Raising a lower bound with dressed operators: three S–S σ bonds and one lone pair of S₄ as a rhombus with sides of 2.05 Å and an angle of 78° at atoms 1 and 3

S₄, as a rhombus with sides of 2.05 Å and an angle of 78° at atoms 1 and 3. We keep 8 electrons in 7 localized RHF/6-31G* orbitals, and freeze the other 56. Filled in the mean field: 1 = σ(S3–S4), 2 = sp(S2), 3 = σ(S1–S2), 4 = σ(S2–S3). Empty: 5 = σ*(S1–S2), 6 = σ*(S2–S3), 7 = σ*(S3–S4).

Let a_p and b_p remove an up and a down electron from orbital p, and E_pq = a_p†a_q + b_p†b_q. Then H = Σ h_pq E_pq + ½ Σ (pq|rs) (E_pq E_rs − δ_qr E_ps) is defined by these rounded integrals, with h_pq = h_qp and (pq|rs) = (qp|rs) = (rs|pq). Any others are set to zero. That can drop small repulsion integrals. With that and the rounding, this H is only a model of the active space. Energies are in millihartree.
h11 = −2890, h22 = −3115, h33 = −3105, h44 = −3315, h55 = −2348, h66 = −2535, h77 = −2091, h12 = 36, h13 = −78, h14 = −218, h15 = 22, h16 = 82, h17 = −104, h23 = −228, h24 = −234, h25 = 64, h26 = −114, h27 = 8, h34 = −122, h35 = 343, h36 = −46, h37 = −3, h45 = 25, h46 = −208, h47 = −60, h56 = 7, h57 = 40, h67 = 32
(11|11) = 562, (11|22) = 205, (11|33) = 240, (11|44) = 352, (11|55) = 219, (11|66) = 317, (11|77) = 444, (22|22) = 575, (22|33) = 357, (22|44) = 357, (22|55) = 359, (22|66) = 359, (22|77) = 192, (33|33) = 562, (33|44) = 315, (33|55) = 444, (33|66) = 302, (33|77) = 219, (44|44) = 562, (44|55) = 302, (44|66) = 444, (44|77) = 317, (55|55) = 405, (55|66) = 288, (55|77) = 207, (66|66) = 405, (66|77) = 295, (77|77) = 405
(14|14) = 15, (16|16) = 11, (17|17) = 105, (23|23) = 23, (24|24) = 23, (25|25) = 45, (26|26) = 45, (34|34) = 10, (35|35) = 105, (36|36) = 12, (45|45) = 12, (46|46) = 105, (47|47) = 11, (56|56) = 13, (67|67) = 11
(11|12) = −12, (11|14) = 22, (11|15) = 11, (11|16) = −18, (11|26) = 31, (11|34) = 11, (11|35) = −14, (11|36) = 16, (11|37) = −10, (11|46) = −59, (11|47) = 14, (11|56) = −11, (22|16) = −12, (22|17) = 15, (22|25) = 24, (22|26) = −24, (22|35) = −101, (22|36) = −14, (22|45) = 14, (22|46) = 101, (22|56) = 32, (33|14) = 18, (33|15) = −10, (33|17) = −14, (33|23) = 44, (33|25) = −57, (33|26) = −12, (33|34) = 12, (33|37) = 11, (33|45) = −21, (33|46) = 74, (44|14) = 22, (44|16) = −14, (44|17) = 59, (44|24) = 44, (44|25) = 12, (44|26) = 57, (44|34) = 12, (44|35) = −74, (44|36) = 21, (44|47) = 18, (55|14) = 11, (55|23) = 20, (55|25) = −28, (55|45) = −10, (55|46) = 67, (66|17) = 58, (66|24) = 20, (66|26) = 28, (66|35) = −67, (66|36) = 10, (77|26) = 27, (77|36) = 13, (77|46) = −58
(14|16) = −11, (14|47) = 11, (14|67) = −10, (16|67) = 10, (17|26) = 10, (17|35) = −15, (17|46) = −34, (23|25) = −29, (23|26) = −11, (23|35) = −14, (24|25) = 11, (24|26) = 29, (24|46) = 14, (25|26) = 19, (25|45) = 10, (26|36) = 10, (35|46) = −28, (36|56) = −11, (45|56) = 11, (47|67) = −10

E₀ is the lowest energy of this finite-basis H for 8 electrons with total spin 0. ⟨H⟩ is linear in the moments γ_pq = ⟨E_pq⟩ and Γ(pq|rs) = ⟨E_pq E_rs⟩ − δ_qr γ_ps, the spin-free one- and two-electron reduced density matrices (RDMs). As H is real, we can take the state to be real, with γ_pq = γ_qp and Γ(pq|rs) = Γ(rs|pq) = Γ(qp|sr). Minimizing ⟨H⟩ over all values of the moments that meet a chosen set of necessary conditions is a semidefinite program, and gives a lower bound (the variational 2-RDM method, or bootstrap).

Our operators are the excitations E_pq, the triplet excitations M_pq = √6 b_p†a_q, the singlet pairs S_pq = b_q a_p + b_p a_q, the triplet pairs T_pq = √6 a_q a_p, the hole pairs S† and T†, and c_p = √2 a_p and c†. The square roots only clear fractions. Averaging a state over all directions of its spin leaves γ and Γ unchanged, so we always do so, for trial states too. Then γ and Γ determine the averages of our operators' products. Normal ordering gives
⟨M_pq†M_rs⟩ = 3δ_pr γ_qs − Γ(qp|rs) − 2Γ(qs|rp)
⟨S_pq†S_rs⟩ = Γ(pr|qs) + Γ(ps|qr)

The N-representability conditions that we impose are:
- Sum rules, two for the number of electrons and one for the total spin: Σ γ_pp = 8, Σ_r Γ(pq|rr) = 7γ_pq and Σ_r Γ(pr|rq) = −2γ_pq.
- Box bounds: 0 ≤ γ_pp ≤ 2, 0 ≤ Γ(pp|qq) ≤ 4, and any other γ is within ±1 and Γ within ±2.
- ⟨A†A⟩ ≥ 0 for each single operator A above.
- The square O†O has ⟨O†O⟩ ≥ 0 for every real combination O of the operators in a chosen basis, so that their moment matrix ⟨A†B⟩ is positive semidefinite. It has a block for each type of operator, and the constant 1 counts as type E. Complete blocks give the P (S, T), Q (S†, T†) and G (E, M) conditions.

This H is small enough to diagonalize, so we do that first. To make a trial state, we take the main kets of the exact lowest state, and optimize and round their amplitudes. This trial state, which we don't normalize, gives an upper bound. In its kets, pq creates the singlet pair a_p†b_q† + a_q†b_p†, and pp creates a_p†b_p†.
ψ = 200|11 22 33 44⟩ − 18|11 22 33 66⟩ − 18|11 22 44 55⟩ − 18|22 33 44 77⟩ + 7|11 22 33 47⟩ − 7|11 33 44 55⟩ − 7|11 33 44 66⟩ − 5|11 25 33 44⟩ − 5|11 27 33 44⟩ + 5|17 22 33 46⟩ + 4|11 22 35 46⟩ − 4|11 22 36 44⟩ + 4|11 22 37 44⟩ − 4|11 23 44 55⟩ − 4|11 24 33 66⟩ − 4|15 22 33 44⟩ + 3|11 22 35 44⟩ + 3|11 26 33 44⟩ − 3|11 33 44 56⟩ − 3|14 22 33 66⟩ − 3|14 22 33 77⟩ − 3|16 22 33 44⟩ − 3|17 22 33 44⟩ − 2|11 22 33 46⟩ − 2|11 22 33 77⟩ + 2|11 22 55 66⟩ + 2|17 22 35 44⟩ − 2|17 26 33 44⟩ + 2|22 33 66 77⟩ + 2|22 44 55 77⟩ + |11 25 36 44⟩
Its energy is U ≈ −15469.694, and its correlation energy, counted from its first ket, is 43. The orbitals hold 1.98, 1.99, 1.98, 1.98, 0.02, 0.03 and 0.02 electrons. By the gap we mean U minus the lower bound, and by a gain or loss a rise or fall of the lower bound. We also solve with complete blocks beforehand, and use that bound and E₀ to judge our progress and decide when to stop.

We start with these operators in the basis:
Complete blocks: E, S†, T, T†
The bound is then −15481.76.

The solver's cost grows with the size of the moment matrix, so here we add dressed operators: fixed combinations of up to 8 terms, each of which takes only one row. To find candidates, we take the matrix that each block would have if it were complete, as 1 − θ times its value at the minimizer plus θ times its value in ψ. We search it for small submatrices with a negative eigenvalue, and round the lowest eigenvectors of the most promising. There are three ways to use each: imposing only its own square, adding it to the basis as one operator, so that it can mix with the others in its block, and adding each of its terms separately. Each way includes the one before. At each step we try each candidate as one operator, and keep the one that gains most. Afterwards we compare the three ways for the winner and a random sample of the others. Choices are made before rounding, and ties or very near ties are broken arbitrarily. Gains, losses and computed bounds follow from the rounded gaps, so a very small gain or loss shows as zero. Moments, matrix entries, weights and other diagnostics are each rounded from unrounded values, so they can disagree in the last digits, or show as zero when small. Numbers are computed in floating point unless they are called proved. Proved bounds are rounded outwards, and the windows between them come from the printed numbers, as do percentages. By the minimizer we mean the optimal moments, taken near their analytic centre if they aren't unique.

The dual solution is a certificate: it writes ⟨H⟩ as the bound plus nonnegative terms, such as weighted squares. A term's slack is its value in ψ, so the slacks add up to the gap and show where the bound, or ψ, falls short. In a tight certificate, an operator's square can therefore have a large weight only if the operator nearly annihilates ψ. A certificate's split into squares isn't unique, so squares that we quote in different places can come from different splits. If a square averages to −v at the minimizer, forcing it up to zero should raise the bound by about kv²/2, where k is its stiffness. A new operator often gains more than that, since it allows other squares too. One extra solve gives the stiffness of every square: 1/k = gᵀ(∇²Φ)⁻¹g, where g is the gradient of that average with respect to the independent moments, and Φ = −μ Σ log det is the interior-point solver's barrier, summed over the blocks and scalar inequalities, at the central path's point with μ = gap/200.

Step 1. The gap is 12.07. We try 10 candidates, and show 5.
The off-diagonal moments that lower the minimizer's energy most, relative to ψ, are Γ(35|35) = −0.23 (−0.18 in ψ; coefficient 105 in ⟨H⟩, counting every term with this moment), Γ(46|46) = −0.23 (−0.18 in ψ; coefficient 105 in ⟨H⟩) and Γ(17|17) = −0.22 (−0.18 in ψ; coefficient 105 in ⟨H⟩).
The minimizer has Γ(77|77) = 0.003 (0.017 in ψ), Γ(17|17) = −0.22 (−0.18 in ψ; coefficient 105 in ⟨H⟩) and Γ(11|11) = 1.98. For O = S77 + 0.1 S11,
⟨O†O⟩ = 2Γ(77|77) + 0.02Γ(11|11) + 0.4Γ(17|17) = 0.006 + 0.040 − 0.088 = −0.042, against 0.0030 in ψ.
θ | O | ⟨O†O⟩ | in ψ | k | kv²/2 | gain from its square | as one operator | as separate terms
0.7 | M17 − 0.1 M71 | −0.038 | 0.0026 | 1100 | 0.79 | 1.08 | 1.08 | 1.08
0 | M35 − 0.4 M25 − 0.1 M53 + 0.05 M52 | −0.057 | 0.0033 | 600 | 1.0 | 1.22 | 1.22 | 1.33
0 | S77 + 0.9 S66 + 0.8 S55 + 0.1 S11 + 0.1 S22 + 0.1 S33 + 0.1 S44 | −0.23 | 0.024 | 6.0 | 0.16 | 0.29 | 0.29 | 2.26
0 | S77 + 0.4 S66 + 0.1 S11 | −0.057 | 0.014 | 97 | 0.16 | 0.43 | 0.43 | 0.94
0 | S77 + 0.1 S11 | −0.042 | 0.0030 | 790 | 0.70 | 0.89 | 0.89 | 0.89
We keep M35 − 0.4 M25 − 0.1 M53 + 0.05 M52. To see why M35 and M53 go together, note that M35|11 22 44 55⟩ = −M53|11 22 33 44⟩. These kets have amplitudes −18 and 200 in ψ, so they cancel in M35 − 0.09 M53. Its square averages to 0.0031 in ψ, against 0.050 for M35 alone.

Step 2. The gap is 10.85. We try 10 candidates, and show 6.
Terms with most slack, taking at most one from each block: the square of S22† + 0.91 S44† + 0.67 S23† + 0.57 S24† + … with weight 48 has 1.4; the square of E35 − 0.92 E17 + 0.54 E77 − 0.98 + … with weight 69 has 1.0.
The minimizer has Γ(11|77) = 0.028 (0.013 in ψ), Γ(17|17) = −0.215 (−0.18 in ψ; coefficient 105 in ⟨H⟩), γ11 = 1.98, γ77 = 0.031 and Γ(17|71) = 0.003. For O = M17 − 0.1 M71,
⟨O†O⟩ = [3γ77 − 2Γ(11|77) − Γ(17|71)] + 0.01[3γ11 − 2Γ(11|77) − Γ(17|71)] + 0.6Γ(17|17) = 0.034 + 0.059 − 0.129 = −0.036, against 0.0026 in ψ.
θ | O | ⟨O†O⟩ | in ψ | k | kv²/2 | gain from its square | as one operator | as separate terms
0 | M17 − 0.1 M71 | −0.036 | 0.0026 | 1200 | 0.78 | 1.02 | 1.02 | 1.05
0 | M46 + 0.7 M17 − 0.3 M26 − 0.1 M64 − 0.1 M71 + 0.05 M62 | −0.083 | 0.014 | 110 | 0.38 | 0.58 | 0.65 | 2.39
0.7 | M46 + 0.8 M17 − 0.3 M26 − 0.1 M64 − 0.1 M71 + 0.03 M62 | −0.093 | 0.0083 | 100 | 0.43 | 0.64 | 0.69 | 2.39
0 | M17 + 0.9 M46 − 0.1 M64 − 0.1 M71 | −0.091 | 0.0082 | 110 | 0.46 | 0.65 | 0.66 | 1.94
0.7 | S77 + 0.6 S66 + 0.1 S11 + 0.1 S44 | −0.10 | 0.014 | 47 | 0.24 | 0.57 | 0.57 | 1.34
0 | S77 + 0.9 S66 − 0.3 S35 + 0.1 S11 − 0.1 S14 + 0.1 S44 | −0.16 | 0.013 | 19 | 0.24 | 0.53 | 0.53 | 1.54
We keep M17 − 0.1 M71. Note that M17|22 33 44 77⟩ = −M71|11 22 33 44⟩. These kets have amplitudes −18 and 200 in ψ, so they cancel in M17 − 0.09 M71. Its square averages to 0.0019 in ψ, against 0.049 for M17 alone.

Step 3. The gap is 9.83. We try 10 candidates, and show 5.
The minimizer has Γ(66|66) = 0.008 (0.021 in ψ), Γ(46|46) = −0.23 (−0.18 in ψ; coefficient 105 in ⟨H⟩) and Γ(44|44) = 1.97. For O = S66 + 0.1 S44,
⟨O†O⟩ = 2Γ(66|66) + 0.02Γ(44|44) + 0.4Γ(46|46) = 0.016 + 0.039 − 0.092 = −0.037, against 0.010 in ψ.
θ | O | ⟨O†O⟩ | in ψ | k | kv²/2 | gain from its square | as one operator | as separate terms
0 | M46 − 0.4 M26 − 0.1 M64 + 0.05 M62 | −0.055 | 0.0039 | 450 | 0.68 | 0.88 | 1.04 | 1.32
0.7 | M46 − 0.3 M26 − 0.1 M64 + 0.04 M62 | −0.052 | 0.0028 | 550 | 0.74 | 0.95 | 1.07 | 1.32
0.7 | M46 − 0.1 M64 + 0.02 M62 | −0.042 | 0.0025 | 890 | 0.78 | 0.96 | 1.02 | 1.11
0 | M44 − 0.7 M33 − 0.6 M55 − 0.3 M42 | −0.042 | 0.031 | 230 | 0.20 | 0.34 | 0.36 | 0.45
0 | S66 + 0.1 S44 | −0.037 | 0.010 | 460 | 0.31 | 0.36 | 0.36 | 0.36
We keep M46 − 0.3 M26 − 0.1 M64 + 0.04 M62. Note that M46|11 22 33 66⟩ = −M64|11 22 33 44⟩. These kets have amplitudes −18 and 200 in ψ, so they cancel in M46 − 0.09 M64. Its square averages to 0.0041 in ψ, against 0.051 for M46 alone.

Step 4. The gap is 8.76. We try 12 candidates, and show 5.
Off the diagonal, the energy is lowered most by Γ(46|46) = −0.21 (−0.18 in ψ; coefficient 105 in ⟨H⟩), Γ(35|35) = −0.210 (−0.176 in ψ; coefficient 105 in ⟨H⟩) and γ26 = 0.042 (0.028 in ψ; coefficient −228 in ⟨H⟩).
The minimizer has Γ(17|17) = −0.190 (−0.176 in ψ; coefficient 105 in ⟨H⟩), Γ(77|77) = 0.0154 (0.0169 in ψ) and Γ(11|11) = 1.97. For O = S77 + 0.1 S11,
⟨O†O⟩ = 2Γ(77|77) + 0.02Γ(11|11) + 0.4Γ(17|17) = 0.0308 + 0.0394 − 0.0760 = −0.0058, against 0.0030 in ψ.
θ | O | ⟨O†O⟩ | in ψ | k | kv²/2 | gain from its square | as one operator | as separate terms
0 | M65 − 0.9 M77 + 0.7 M56 − 0.5 M34 + 0.5 M36 + 0.5 M66 − 0.4 M43 | −0.11 | 0.11 | 7.6 | 0.05 | 0.07 | 0.10 | 0.30
0.7 | M35 − 0.9 M46 + 0.4 M37 + 0.4 M47 − 0.3 M26 − 0.1 M53 + 0.1 M64 + 0.02 M52 | −0.045 | 0.0062 | 170 | 0.17 | 0.21 | 0.30 | 0.62
0 | M44 − 0.8 M33 − 0.6 M55 − 0.3 M41 − 0.3 M42 | −0.034 | 0.032 | 130 | 0.08 | 0.11 | 0.12 | 0.24
0 | S77 + 0.1 S11 | −0.0058 | 0.0030 | 2500 | 0.04 | 0.08 | 0.08 | 0.08
0 | S66 + S77 + 0.1 S11 − 0.1 S14 − 0.1 S24 + 0.1 S44 | −0.087 | 0.017 | 16 | 0.06 | 0.11 | 0.11 | 0.41
We keep M35 − 0.9 M46 + 0.4 M37 + 0.4 M47 − 0.3 M26 − 0.1 M53 + 0.1 M64 + 0.02 M52. Since M26 puts an electron into the nearly full sp(S2), it nearly annihilates ψ, and its square averages to only 0.011 there.

Step 5. The gap is 8.46. We try 12 candidates, and show 6.
Slack in each block or other part of the certificate, leaving out any that rounds to zero: E 4.5, M 0.3, S† 2.8, T 0.4, T† 0.5.
The minimizer has Γ(47|47) = −0.07 (−0.02 in ψ; coefficient 11 in ⟨H⟩), Γ(17|17) = −0.190 (−0.176 in ψ; coefficient 105 in ⟨H⟩), Γ(77|77) = 0.0155 (0.0169 in ψ), Γ(11|11) = 1.97, Γ(14|14) = 0.01 and Γ(44|44) = 1.96. For O = S77 + 0.1 S11 + 0.03 S44,
⟨O†O⟩ = 2Γ(77|77) + 0.02Γ(11|11) + 0.0018Γ(44|44) + 0.4Γ(17|17) + 0.12Γ(47|47) + 0.012Γ(14|14) = 0.0310 + 0.0394 + 0.0035 − 0.0760 − 0.0084 + 0.0001 = −0.0104, against 0.0043 in ψ.
θ | O | ⟨O†O⟩ | in ψ | k | kv²/2 | gain from its square | as one operator | as separate terms
0 | M65 − 0.9 M77 + 0.7 M56 − 0.5 M34 + 0.5 M36 + 0.5 M66 − 0.4 M43 | −0.12 | 0.11 | 7.6 | 0.05 | 0.06 | 0.08 | 0.28
0.7 | M35 − 0.5 M47 − 0.3 M37 − 0.2 M17 − 0.1 M53 + 0.1 M66 + 0.02 M52 − 0.01 M61 | −0.021 | 0.0026 | 390 | 0.09 | 0.09 | 0.19 | 0.49
0 | S77 + 0.1 S11 | −0.0058 | 0.0030 | 2600 | 0.04 | 0.07 | 0.07 | 0.07
0.7 | S77 + 0.9 S66 + 0.1 S11 − 0.1 S14 + 0.1 S44 − 0.05 S24 + 0.04 S22 | −0.090 | 0.0066 | 21 | 0.09 | 0.15 | 0.15 | 0.42
0.7 | S77 + 0.6 S66 + 0.1 S11 + 0.07 S44 − 0.05 S14 | −0.053 | 0.0042 | 48 | 0.07 | 0.11 | 0.11 | 0.35
0 | S77 + 0.1 S11 + 0.03 S44 | −0.010 | 0.0043 | 2400 | 0.12 | 0.21 | 0.21 | 0.21
We keep S77 + 0.1 S11 + 0.03 S44. Note that S77|22 33 44 77⟩ = S11|11 22 33 44⟩. These kets have amplitudes −18 and 200 in ψ, so they cancel in S77 + 0.09 S11. Its square averages to 0.0026 in ψ, against 0.034 for S77 alone.

Step 6. The gap is 8.25. We try 12 candidates, and show 5.
The minimizer has Γ(57|76) = −0.014 (0.000 in ψ; coefficient 0 in ⟨H⟩) and Γ(56|77) = −0.012 (0.000 in ψ; coefficient 0 in ⟨H⟩). For A = S67, B = S57 and C = S56,
⟨A†A⟩ = Γ(66|77) + Γ(67|76) = 0.007
⟨A†B⟩ = Γ(56|77) + Γ(57|76) = −0.025, ⟨B†B⟩ = Γ(55|77) + Γ(57|75) = 0.015
⟨A†C⟩ = Γ(56|67) + Γ(57|66) = −0.007, ⟨B†C⟩ = Γ(55|67) + Γ(56|75) = −0.007, ⟨C†C⟩ = Γ(55|66) + Γ(56|65) = 0.02
So O = A + 0.9B + 0.4C has ⟨O†O⟩ = −0.033, against 0.0022 in ψ.
θ | O | ⟨O†O⟩ | in ψ | k | kv²/2 | gain from its square | as one operator | as separate terms
0.7 | M35 − 0.3 M37 − 0.3 M47 + 0.2 M66 − 0.1 M53 + 0.02 M52 | −0.015 | 0.0026 | 600 | 0.07 | 0.08 | 0.23 | 0.36
0 | M33 − 0.9 M44 + 0.5 M55 − 0.3 M32 + 0.3 M41 | −0.030 | 0.030 | 150 | 0.07 | 0.09 | 0.11 | 0.24
0 | S66 + 0.9 S77 − 0.4 S35 + 0.1 S11 − 0.1 S14 + 0.1 S22 − 0.1 S24 + 0.1 S44 | −0.069 | 0.033 | 21 | 0.05 | 0.07 | 0.09 | 0.25
0.7 | S66 + S77 + 0.1 S11 − 0.1 S14 + 0.1 S44 − 0.05 S24 + 0.04 S22 | −0.069 | 0.0054 | 19 | 0.05 | 0.08 | 0.10 | 0.21
0 | S67 + 0.9 S57 + 0.4 S56 | −0.033 | 0.0022 | 110 | 0.06 | 0.06 | 0.07 | 0.10
We keep M35 − 0.3 M37 − 0.3 M47 + 0.2 M66 − 0.1 M53 + 0.02 M52. Since M47 puts an electron into the nearly full σ(S2–S3), it nearly annihilates ψ, and its square averages to only 0.0060 there.

Step 7. The gap is 8.02. We try 12 candidates, and show 4.
The minimizer has Γ(57|76) = −0.014 (0.000 in ψ; coefficient 0 in ⟨H⟩), Γ(56|77) = −0.012 (0.000 in ψ; coefficient 0 in ⟨H⟩), Γ(67|76) = −0.011 (−0.002 in ψ; coefficient 11 in ⟨H⟩), Γ(55|77) = 0.017, Γ(57|75) = −0.003 and Γ(66|77) = 0.019. For O = S67 + 0.9 S57,
⟨O†O⟩ = [Γ(66|77) + Γ(67|76)] + 0.81[Γ(55|77) + Γ(57|75)] + 1.8[Γ(56|77) + Γ(57|76)] = 0.008 + 0.011 − 0.047 = −0.028, against 0.0019 in ψ.
θ | O | ⟨O†O⟩ | in ψ | k | kv²/2 | gain from its square | as one operator | as separate terms
0 | M22 + 0.4 M32 + 0.4 M42 − 0.3 M11 | −0.010 | 0.0090 | 1800 | 0.09 | 0.14 | 0.18 | 0.22
0 | S77 + 0.8 S66 + 0.1 S11 + 0.1 S44 | −0.039 | 0.013 | 32 | 0.02 | 0.04 | 0.06 | 0.06
0.7 | S77 + 0.6 S66 + 0.1 S11 + 0.08 S44 − 0.05 S14 | −0.039 | 0.0051 | 56 | 0.04 | 0.07 | 0.09 | 0.16
0 | S67 + 0.9 S57 | −0.028 | 0.0019 | 160 | 0.06 | 0.06 | 0.07 | 0.09
We keep M22 + 0.4 M32 + 0.4 M42 − 0.3 M11.

Step 8. The gap is 7.84. We try 12 candidates, and show 5.
The minimizer has Γ(57|76) = −0.014 (0.000 in ψ; coefficient 0 in ⟨H⟩) and Γ(55|66) = 0.031 (0.002 in ψ). For A = M77, B = M65, C = M56 and D = M66,
⟨A†A⟩ = 3γ77 − 3Γ(77|77) = 0.037
⟨A†B⟩ = −Γ(56|77) − 2Γ(57|76) = 0.040, ⟨B†B⟩ = 3γ55 − 2Γ(55|66) − Γ(56|65) = 0.058
⟨A†C⟩ = −Γ(56|77) − 2Γ(57|76) = 0.040, ⟨B†C⟩ = −3Γ(56|56) = −0.012, ⟨C†C⟩ = 3γ66 − 2Γ(55|66) − Γ(56|65) = 0.064
⟨A†D⟩ = −Γ(66|77) − 2Γ(67|76) = 0.004, ⟨B†D⟩ = 3γ56 − 3Γ(56|66) = −0.029, ⟨C†D⟩ = −3Γ(56|66) = −0.013, ⟨D†D⟩ = 3γ66 − 3Γ(66|66) = 0.028
So O = A − 0.8B − 0.7C − 0.7D has ⟨O†O⟩ = −0.065, against 0.11 in ψ.
θ | O | ⟨O†O⟩ | in ψ | k | kv²/2 | gain from its square | as one operator | as separate terms
0 | M77 − 0.8 M65 − 0.7 M56 − 0.7 M66 | −0.065 | 0.11 | 10 | 0.02 | 0.03 | 0.08 | 0.20
0.7 | M17 − 0.4 M45 − 0.1 M27 − 0.09 M71 + 0.02 M74 | −0.011 | 0.0013 | 590 | 0.04 | 0.04 | 0.08 | 0.14
0 | M65 − M77 + 0.7 M56 + 0.6 M66 + 0.5 M36 − 0.4 M34 − 0.4 M43 | −0.13 | 0.12 | 6.7 | 0.06 | 0.08 | 0.14 | 0.31
0 | M33 − 0.9 M44 + 0.4 M55 − 0.3 M32 + 0.3 M42 | −0.024 | 0.029 | 160 | 0.05 | 0.07 | 0.11 | 0.24
0.7 | S66 + S77 − 0.4 S35 + 0.1 S11 − 0.1 S14 + 0.1 S44 − 0.05 S24 + 0.04 S22 | −0.10 | 0.007 | 18 | 0.09 | 0.12 | 0.12 | 0.26
We keep M65 − M77 + 0.7 M56 + 0.6 M66 + 0.5 M36 − 0.4 M34 − 0.4 M43.

Step 9. The gap is 7.70. We try 11 candidates, and show 6.
The minimizer has Γ(67|67) = −0.007 (0.003 in ψ; coefficient 11 in ⟨H⟩), Γ(16|16) = −0.05 (0.00 in ψ; coefficient 11 in ⟨H⟩), Γ(47|47) = −0.05 (−0.02 in ψ; coefficient 11 in ⟨H⟩), Γ(11|11) = 1.97, Γ(14|14) = 0.01, Γ(17|17) = −0.19, Γ(44|44) = 1.97, Γ(46|46) = −0.21, Γ(66|66) = 0.026 and Γ(77|77) = 0.020. For O = S77 + 0.9 S66 + 0.1 S11 + 0.1 S44,
⟨O†O⟩ = 2Γ(77|77) + 1.62Γ(66|66) + 0.02Γ(11|11) + 0.02Γ(44|44) + 3.6Γ(67|67) + 0.4Γ(17|17) + 0.4Γ(47|47) + 0.36Γ(16|16) + 0.36Γ(46|46) + 0.04Γ(14|14) = 0.161 (diagonal) − 0.214 (cross terms) = −0.053, against 0.014 in ψ.
θ | O | ⟨O†O⟩ | in ψ | k | kv²/2 | gain from its square | as one operator | as separate terms
0 | M44 − 0.9 M33 − 0.4 M41 + 0.3 M31 + 0.3 M32 + 0.3 M37 − 0.3 M42 | −0.047 | 0.042 | 93 | 0.10 | 0.12 | 0.17 | 0.26
0.7 | M44 + 0.6 M66 − 0.4 M33 − 0.3 M47 − 0.2 M41 − 0.2 M42 + 0.04 M74 + 0.02 M63 | −0.030 | 0.0078 | 320 | 0.14 | 0.19 | 0.24 | 0.41
0.7 | M44 + 0.6 M66 − 0.4 M33 − 0.2 M41 − 0.2 M42 + 0.03 M74 + 0.02 M63 | −0.026 | 0.0079 | 380 | 0.13 | 0.18 | 0.25 | 0.39
0.7 | S66 + S77 + 0.1 S11 − 0.1 S14 + 0.1 S44 − 0.05 S24 + 0.04 S22 | −0.089 | 0.0054 | 21 | 0.08 | 0.13 | 0.15 | 0.25
0 | S66 + 0.9 S77 + 0.6 S55 + 0.1 S11 − 0.1 S14 + 0.1 S22 + 0.1 S33 + 0.1 S44 | −0.11 | 0.029 | 11 | 0.07 | 0.07 | 0.07 | 0.23
0 | S77 + 0.9 S66 + 0.1 S11 + 0.1 S44 | −0.053 | 0.014 | 26 | 0.04 | 0.06 | 0.09 | 0.09
We keep M44 + 0.6 M66 − 0.4 M33 − 0.2 M41 − 0.2 M42 + 0.03 M74 + 0.02 M63.

Step 10. The gap is 7.45. We try 11 candidates, and show 5.
Terms with most slack: the square of S22† + 0.59 S23† + 0.56 S24† + 0.49 S44† + … with weight 70 has 1.1; the square of E46 − 0.96 E17 + 0.63 E33 − 2.56 + … with weight 31 has 0.7; the square of M22 + 0.43 M42 + 0.4 M32 − 0.3 M11 + … with weight 26 has 0.34.
The minimizer has Γ(67|67) = −0.010 (0.003 in ψ; coefficient 11 in ⟨H⟩), Γ(16|16) = −0.05 (0.00 in ψ; coefficient 11 in ⟨H⟩), Γ(11|11) = 1.97, Γ(17|17) = −0.190, Γ(66|66) = 0.024 and Γ(77|77) = 0.019. For O = S77 + 0.5 S66 + 0.1 S11,
⟨O†O⟩ = 2Γ(77|77) + 0.5Γ(66|66) + 0.02Γ(11|11) + 2Γ(67|67) + 0.4Γ(17|17) + 0.2Γ(16|16) = 0.0380 + 0.0120 + 0.0394 − 0.0200 − 0.0760 − 0.0100 = −0.0166, against 0.018 in ψ.
θ | O | ⟨O†O⟩ | in ψ | k | kv²/2 | gain from its square | as one operator | as separate terms
0 | M17 − 0.5 M45 + 0.3 M56 − 0.2 M36 − 0.2 M66 − 0.2 M76 − 0.1 M71 | −0.021 | 0.014 | 140 | 0.03 | 0.03 | 0.05 | 0.23
0.7 | M17 − 0.4 M45 + 0.2 M15 − 0.09 M71 + 0.02 M74 | −0.011 | 0.0013 | 380 | 0.02 | 0.02 | 0.06 | 0.15
0.7 | S66 + S77 + 0.1 S11 − 0.1 S14 + 0.1 S44 − 0.05 S24 + 0.04 S22 | −0.10 | 0.005 | 20 | 0.10 | 0.12 | 0.13 | 0.26
0 | S77 + 0.9 S66 + 0.1 S11 + 0.1 S44 | −0.065 | 0.014 | 26 | 0.05 | 0.07 | 0.08 | 0.09
0 | S77 + 0.5 S66 + 0.1 S11 | −0.017 | 0.018 | 84 | 0.01 | 0.02 | 0.09 | 0.09
We keep S66 + S77 + 0.1 S11 − 0.1 S14 + 0.1 S44 − 0.05 S24 + 0.04 S22. Note that S66|11 22 33 66⟩ = S44|11 22 33 44⟩. These kets have amplitudes −18 and 200 in ψ, so they cancel in S66 + 0.09 S44. Its square averages to 0.010 in ψ, against 0.041 for S66 alone.

Step 11. The gap is 7.32. We try 11 candidates, and show 5.
θ | O | ⟨O†O⟩ | in ψ | k | kv²/2 | gain from its square | as one operator | as separate terms
0 | M16 − M67 − 0.8 M76 − 0.7 M47 + 0.6 M57 − 0.6 M66 + 0.5 M75 − 0.1 M61 | −0.10 | 0.18 | 5.8 | 0.03 | 0.04 | 0.08 | 0.40
0.7 | M17 − 0.3 M45 + 0.2 M15 − 0.2 M36 − 0.2 M66 − 0.1 M14 − 0.1 M71 + 0.02 M74 | −0.016 | 0.0030 | 380 | 0.05 | 0.06 | 0.12 | 0.31
0.7 | M17 − 0.3 M45 − 0.1 M66 − 0.09 M71 + 0.02 M74 | −0.0083 | 0.0014 | 820 | 0.03 | 0.03 | 0.08 | 0.19
0 | S66 + 0.5 S17 − 0.5 S77 + 0.1 S44 + 0.05 S22 | −0.026 | 0.015 | 300 | 0.10 | 0.10 | 0.16 | 0.18
0 | S77 + 0.5 S56 − 0.4 S46 − 0.3 S66 + 0.1 S11 | −0.023 | 0.0074 | 110 | 0.03 | 0.03 | 0.05 | 0.17
We keep S66 + 0.5 S17 − 0.5 S77 + 0.1 S44 + 0.05 S22.

Step 12. The gap is 7.16. We try 11 candidates, and show 6.
The minimizer has Γ(11|77) = 0.022 (0.013 in ψ) and Γ(14|57) = −0.008 (0.000 in ψ; coefficient 0 in ⟨H⟩). For A = M17, B = M45, C = M66 and D = M71,
⟨A†A⟩ = 3γ77 − 2Γ(11|77) − Γ(17|71) = 0.056
⟨A†B⟩ = −2Γ(14|57) − Γ(17|54) = 0.018, ⟨B†B⟩ = 3γ55 − 2Γ(44|55) − Γ(45|54) = 0.030
⟨A†C⟩ = −2Γ(16|67) − Γ(17|66) = 0.015, ⟨B†C⟩ = −Γ(45|66) − 2Γ(46|65) = −0.006, ⟨C†C⟩ = 3γ66 − 3Γ(66|66) = 0.026
⟨A†D⟩ = −3Γ(17|17) = 0.569, ⟨B†D⟩ = −2Γ(15|47) − Γ(17|45) = 0.02, ⟨C†D⟩ = −2Γ(16|67) − Γ(17|66) = 0.02, ⟨D†D⟩ = 3γ11 − 2Γ(11|77) − Γ(17|71) = 5.88
So O = A − 0.4B − 0.4C − 0.1D has ⟨O†O⟩ = −0.015, against 0.0070 in ψ.
θ | O | ⟨O†O⟩ | in ψ | k | kv²/2 | gain from its square | as one operator | as separate terms
0.7 | M17 − 0.3 M45 + 0.2 M15 − 0.2 M36 − 0.2 M66 − 0.1 M14 − 0.1 M71 + 0.02 M74 | −0.019 | 0.0030 | 360 | 0.06 | 0.07 | 0.12 | 0.29
0 | M17 − 0.6 M66 − 0.5 M45 + 0.4 M55 + 0.3 M56 − 0.3 M67 − 0.3 M76 − 0.1 M71 | −0.048 | 0.030 | 45 | 0.05 | 0.07 | 0.15 | 0.35
0 | M17 − 0.4 M45 − 0.4 M66 − 0.1 M71 | −0.015 | 0.0070 | 330 | 0.04 | 0.05 | 0.08 | 0.14
0.7 | M17 − 0.4 M45 − 0.2 M66 − 0.09 M71 + 0.01 M74 | −0.014 | 0.0024 | 440 | 0.04 | 0.05 | 0.09 | 0.17
0 | S77 + 0.6 S56 − 0.5 S46 + 0.5 S57 + 0.1 S11 | −0.025 | 0.0083 | 68 | 0.02 | 0.03 | 0.06 | 0.13
0.7 | S57 + 0.9 S67 + 0.8 S56 + 0.8 S77 + 0.07 S11 | −0.041 | 0.0066 | 37 | 0.03 | 0.03 | 0.03 | 0.09
We keep M17 − 0.6 M66 − 0.5 M45 + 0.4 M55 + 0.3 M56 − 0.3 M67 − 0.3 M76 − 0.1 M71.

Step 13. The gap is 7.01. We try 10 candidates, and show 4.
The minimizer has Γ(47|67) = 0.0089 (0.000 in ψ; coefficient −20 in ⟨H⟩), Γ(11|11) = 1.97, Γ(14|16) = −0.001, Γ(17|17) = −0.188, Γ(44|66) = 0.028, Γ(46|64) = −0.006 and Γ(77|77) = 0.0198. For O = S77 − 0.6 S46 + 0.1 S11,
⟨O†O⟩ = 2Γ(77|77) + 0.36[Γ(44|66) + Γ(46|64)] + 0.02Γ(11|11) − 2.4Γ(47|67) + 0.4Γ(17|17) − 0.24Γ(14|16) = 0.0396 + 0.0079 + 0.0394 − 0.0214 − 0.0752 + 0.0002 = −0.0095, against 0.0088 in ψ.
θ | O | ⟨O†O⟩ | in ψ | k | kv²/2 | gain from its square | as one operator | as separate terms
0.7 | M46 − 0.4 M22 − 0.4 M33 − 0.4 M47 − 0.4 M55 − 0.13 M42 − 0.09 M64 + 0.016 M62 | −0.0082 | 0.0028 | 660 | 0.02 | 0.03 | 0.10 | 0.38
0 | S77 − 0.6 S46 + 0.1 S11 | −0.010 | 0.0088 | 440 | 0.02 | 0.02 | 0.08 | 0.09
0 | S77 + 0.6 S56 − 0.5 S46 + 0.3 S57 − 0.2 S35 + 0.1 S11 | −0.034 | 0.0088 | 78 | 0.05 | 0.04 | 0.07 | 0.18
0.7 | S77 + 0.6 S56 − 0.3 S46 + 0.1 S11 − 0.04 S14 | −0.024 | 0.0033 | 94 | 0.03 | 0.02 | 0.04 | 0.12
We keep M46 − 0.4 M22 − 0.4 M33 − 0.4 M47 − 0.4 M55 − 0.13 M42 − 0.09 M64 + 0.016 M62.

Step 14. The gap is 6.91. We try 12 candidates, and show 5.
θ | O | ⟨O†O⟩ | in ψ | k | kv²/2 | gain from its square | as one operator | as separate terms
0.7 | M46 + 0.33 M16 − 0.3 M26 + 0.2 M77 − 0.09 M64 + 0.03 M62 + 0.014 M61 + 0.01 M52 | −0.0060 | 0.0014 | 1600 | 0.03 | 0.05 | 0.10 | 0.48
0 | S55 + 0.8 S66 + 0.5 S46 − 0.4 S57 − 0.4 S77 + 0.1 S22 + 0.1 S33 + 0.1 S44 | −0.051 | 0.026 | 29 | 0.04 | 0.04 | 0.06 | 0.20
0 | S77 + 0.8 S56 + 0.7 S57 + 0.4 S67 + 0.1 S11 | −0.032 | 0.0058 | 44 | 0.02 | 0.02 | 0.03 | 0.08
0.7 | S77 + 0.7 S56 + 0.6 S57 − 0.2 S66 + 0.1 S11 | −0.027 | 0.0031 | 56 | 0.02 | 0.02 | 0.04 | 0.06
0 | S56 + S67 + 0.9 S57 + 0.6 S77 − 0.5 S46 | −0.035 | 0.023 | 34 | 0.02 | 0.02 | 0.04 | 0.15
We keep M46 + 0.33 M16 − 0.3 M26 + 0.2 M77 − 0.09 M64 + 0.03 M62 + 0.014 M61 + 0.01 M52.

With 14 dressed operators, the bound is −15476.50 and the gap is 6.81. We stop here to keep the program small. The operators' squares alone would leave a gap of 7.88, and their separate terms (42 operators) would leave 5.83.
For comparison, a greedy search with up to 14 plain operators, which also adds many operators at once and prunes them, picks these, with the gap after each: M17 and M71 → 10.99; M35 and M53 → 9.91; M46 and M64 → 9.07; M52 → 8.83; M62 → 8.65; M26 → 8.42; M25 → 8.22; M22, M32 and M42 → 7.71; M72 → 7.59.

Completing every block, which gives all of P, Q and G, would leave a gap of 4.54. Adding the T1 and T2 conditions as well, ⟨O†O + OO†⟩ ≥ 0 for every cubic O, would leave 1.682.

The sum-of-squares certificate for the conditions that we chose, rounded to rational numbers and verified in exact arithmetic, proves E₀ ≥ −15476.51. These are some of its main squares:
weight | operator | slack
288 | E17 − 0.13 E46 + 0.11 E44 + 0.1 E71 + … | 0.3
269 | E35 + 0.22 E33 + 0.19 E55 − 0.62 + … | 0.4
253 | E46 − 0.39 E77 − 0.38 E11 + 1.16 + … | 0.3
145 | S22† + 0.26 S24† + 0.24 S23† + 0.15 S25† + … | 0.6
77 | E11 + 0.88 E77 + 0.53 E44 − 3.3 + … | 0.4
67 | S11† + 0.25 S14† − 0.14 S17† − 0.13 S16† + … | 0.2

With the trial state, we have proved −15476.51 ≤ E₀ ≤ −15469.69, a window of 6.82, or 16% of ψ's correlation energy. Our earlier diagonalization gave E₀ ≈ −15471.30, so the lower bound is off by 5.21 and the upper by 1.61.